Hydrogen in a spherical cavity: Temple and Lehmann bounds

In atomic units, H = −½∇² − 1/r acts in the 3D continuum region r < 5, with ψ = 0 at r = 5. Enclose E, the second level with ℓ = 2. Levels are counted within that sector.

Bounds, including intermediate ones, are rounded outwards (lower ones down, upper ones up). Gaps and percentages come from the printed numbers.

If E < ρ ≤ E₃, the third level, then (H − E)(H − ρ) ≥ 0. That gives Temple's E ≥ ⟨H⟩ − variance/(ρ − ⟨H⟩) whenever ⟨H⟩ < ρ. Removing the wall at r = 5 lowers every level, to the Coulomb level n = 2 + 3 = 5, so E₃ ≥ −1²/(2·5²) = −0.02000. A share 0.14 of the kinetic energy holds −1/r above its level n = 3, −(1/18)/0.14. The other 0.86 sees the empty cavity, whose third level exceeds 3.037, so E₃ ≥ 0.86·3.037 − (1/18)/0.14 ≥ 2.214. The tangent 1/r ≤ (9/8)/r² + 2/9 turns the empty cavity's Bessel order 5/2 into 2. That function's third positive zero exceeds 11.619, so E₃ ≥ 11.619²/50 − 2/9 ≥ 2.477. Rounding down, take ρ = 2.4.

Put r = 5x and write the radial function as r² f(x). On 0 < x < 1,
  Hf = [−x f″ − 6f′ − 10f]/(50x).
The measure is x⁶ dx, and f needs f(1) = 0. The first three basis functions are
  f₁ = 1 − x,  Hf₁ = −(2/25)/x + 1/5
  f₂ = x − x²,  Hf₂ = −(3/25)/x + 2/25 + (1/5)x
  f₃ = x² − x³,  Hf₃ = −7/25 + (7/25)x + (1/5)x²
i, j | ⟨fᵢ, fⱼ⟩ | ⟨fᵢ, Hfⱼ⟩ | ⟨Hfᵢ, Hfⱼ⟩
1, 1 | 1/252 | 1/600 | 109/65625
1, 2 | 1/360 | 17/12600 | 139/75000
2, 2 | 1/495 | 1/840 | 859/393750
1, 3 | 1/495 | 1/900 | 89/45000
2, 3 | 1/660 | 103/99000 | 3/1250
3, 3 | 1/858 | 47/49500 | 223/82500

The 2×2 secular equation 525ε² − 1040ε + 286 = 0 has roots 0.32997 and 1.6510 (rounded up), so E ≤ 1.6510. Lehmann's vector, which maximizes the Temple bound, is near
  f = 2f₁ − f₂ = 2 − 3x + x²,
  Hf = −(1/25)/x + 8/25 − (1/5)x,
with ⟨H⟩ = 341/940 ≈ 0.36277 and variance 0.07661. Subtracting 0.07661/2.037 ≈ 0.03761 gives E ≥ 0.3251.
The 3×3 secular equation 87500ε³ − 464750ε² + 550550ε − 133991 = 0 has roots 0.32918, 1.2447 and 3.7377 (rounded up), so E ≤ 1.2447. Lehmann's vector is near
  f = 12f₁ − 30f₂ + 17f₃ = 12 − 42x + 47x² − 17x³,
  Hf = (66/25)/x − 119/25 − (31/25)x + (17/5)x²,
with ⟨H⟩ = 29393/23550 ≈ 1.24811 and variance 0.03263. Subtracting 0.03263/1.152 ≈ 0.02832 gives E ≥ 1.2197.

More polynomials close the gap, which is given relative to Δ = E₃ − E ≈ 1.33:
functions | Ritz upper | Temple with Ritz's vector | Lehmann lower | gap/Δ | seconds
2 | 1.7 | −2.2 | 0.3 | 1.1 | 0.002
3 | 1.245 | 1.184 | 1.222 | 0.017 | 0.003
4 | 1.245 | 1.190 | 1.223 | 0.017 | 0.004
5 | 1.23971 | 1.23782 | 1.23932 | 2.9e-4 | 0.005
7 | 1.2396513 | 1.2396381 | 1.2396475 | 2.9e-6 | 0.008
9 | 1.2396510223 | 1.2396509926 | 1.2396510137 | 6.5e-9 | 0.01

The lower bound that each floor gives, with three functions (the last is min Hψ/ψ for a polynomial with two nodes):
floor | ρ | Lehmann
free atom | −0.02 | no bound
shared kinetic energy | 2.214 | 1.2173
inverse-square tangent | 2.477 | 1.2243
local energy | 2.56 | 1.2260
At ρ = 2.4, raising the lower bound from 1.222 to 1.2396510137 closes 77% of the 3-function gap.

Local-energy bounds on the same level as the outer wall moves:
outer wall's r | lower | upper
3.5 | 2.7870 | 2.7871
4.5 | 1.5824 | 1.5825
5 | 1.2396 | 1.2397
6.5 | 0.6581 | 0.6582